A two-dimensional donor near a hard hyperbolic hollow

Let r₁ and r₂ be the distances from z = −1 and z = 1 on the axis. An electron is kept to r₁ − r₂ > 0.5, with ψ = 0 on the boundary and H = −½∇² − 1/r₂, in effective atomic units. Enclose E, the lowest level that is even in y, in the continuum (y, z) plane.

Bounds are rounded outwards (lower ones down, upper ones up), as are the least and greatest ratios before they are added. Gaps come from the printed numbers.

Removing the wall gives E ≥ −2. The disc of radius 0.75 about the nucleus fits inside, so a local-energy bound in it gives E ≤ −0.2222.

With ξ, η = (r₁ ± r₂)/2 and ψ = f(ξ)g(η), 2r₁r₂(H − ε)ψ/ψ = α(ξ) + β(η), where
  αf = (1 − ξ²)f″ − ξf′ − (2εξ² + 2ξ)f,
  βg = (η² − 1)g″ + ηg′ + (2εη² − 2η)g.
For positive f and g that vanish at the wall, min α + min β ≥ 0 proves E ≥ ε, and max α + max β ≤ 0 proves E ≤ ε, since (H − ε)ψ/ψ then has one sign (Barta). Write ε = −p²/2. Put t = (ξ − 1)/(ξ + 1) in f and η = 1 − 0.75t in g, with derivatives in t from now on. The form f = e^(−pξ)(ξ + 1)^σ u(t), with σ = 1/p − 0.5, keeps α bounded. When a quotient's numerator and denominator are expanded in t^j(1 − t)^(n − j), it is a weighted mean of the ratios of their coefficients.

At p = 1.84:
  1058αu = −(1058t − 2116t² + 1058t³)u″ − (529 − 9810.88t + 1495t²)u′ + (3389.6848 + 21t)u,
  u = 1,
  α = (3389.6848 + 21t)/1058,
  with ratios 3389.6848/1058 ≈ 3.204, 3410.6848/1058 ≈ 3.224.
  3βg = −(8t − 3t²)g″ − (4 − 3t)g′ − (16.1568 − 19.7352t + 5.7132t²)g, and a finite β needs g″(1) = −(1/5)g′(1),
  g = (1 − t)(75 − 49t + 30t² − 8t³ + 2t⁴) = 75 − 124t + 79t² − 38t³ + 10t⁴ − 2t⁵,
  β = (−715.76 + 499.8232t − 424.2188t² + 311.2572t³ − 211.5912t⁴ + 85.176t⁵ − 11.4264t⁶)/[3(75 − 49t + 30t² − 8t³ + 2t⁴)],
  with ratios −715.76/225 ≈ −3.181, −3794.7368/1203 ≈ −3.154, −8661.5028/2730 ≈ −3.173, −10702.586/3366 ≈ −3.180, −7561.3004/2379 ≈ −3.178, −2896.554/915 ≈ −3.166, −466.74/150 ≈ −3.112.
Since 3.20 − 3.19 > 0, E ≥ −1.6928.

At p = 1.81:
  65522αu = −(65522t − 131044t² + 65522t³)u″ − (32761 − 598545.28t + 91405t²)u′ + (200487.9442 + 1539t)u,
  u = 114 − t,
  α = (22888386.6388 − 623587.2242t + 89866t²)/[65522(114 − t)],
  with ratios 22888386.6388/7469508 ≈ 3.0642, 45153186.0534/14873494 ≈ 3.0358, 22354665.4146/7403986 ≈ 3.0193.
  12βg = −(32t − 12t²)g″ − (16 − 12t)g′ − (63.3132 − 76.9698t + 22.113675t²)g,
  g = (1 − t)(179 − 116t + 73t² − 22t³ + 6t⁴) = 179 − 295t + 189t² − 95t³ + 28t⁴ − 6t⁵,
  β = (−6613.0628 + 4157.9254t − 2600.708225t² + 1680.8721t³ − 1887.513075t⁴ + 948.31965t⁵ − 132.68205t⁶)/[12(179 − 116t + 73t² − 22t³ + 6t⁴)],
  with ratios −6613.0628/2148 ≈ −3.0787, −35520.4514/11496 ≈ −3.0898, −81007.023225/26136 ≈ −3.0994, −99403.9628/32280 ≈ −3.0794, −70065.834125/22836 ≈ −3.0682, −27075.6729/8784 ≈ −3.0824, −4446.849/1440 ≈ −3.0881.
Since 3.065 − 3.068 < 0, E ≤ −1.6380.

Polynomials fitted to flatten α and β do better, and are checked exactly. Numerical solutions guide the fits and each ε. The ranges are taken at ε ≈ E, and gaps are relative to the free level's binding 2. Degree 2 was dropped as too coarse.
degree | range of α | range of β | lower | upper | relative gap | seconds
3 | 6.1e-6 | 0.26 | −1.81 | −1.50 | 0.16 | 0.1
4 | 6.4e-7 | 0.12 | −1.74 | −1.59 | 0.075 | 0.1
6 | 1.0e-8 | 0.0013 | −1.6614 | −1.6599 | 7.5e-4 | 0.2
8 | 2.4e-10 | 1.6e-5 | −1.660672 | −1.660654 | 9.0e-6 | 0.2
11 | 1.3e-12 | 2.7e-8 | −1.660662948 | −1.660662919 | 1.5e-8 | 0.2
α and β approach the separation constants 3.121 and −3.121 (uncertified).

Scaling the wall and both foci together:
nucleus's z | lower | upper
0.7 | −1.2038 | −1.2037
0.9 | −1.5484 | −1.5483
1 | −1.6607 | −1.6606
1.4 | −1.8903 | −1.8902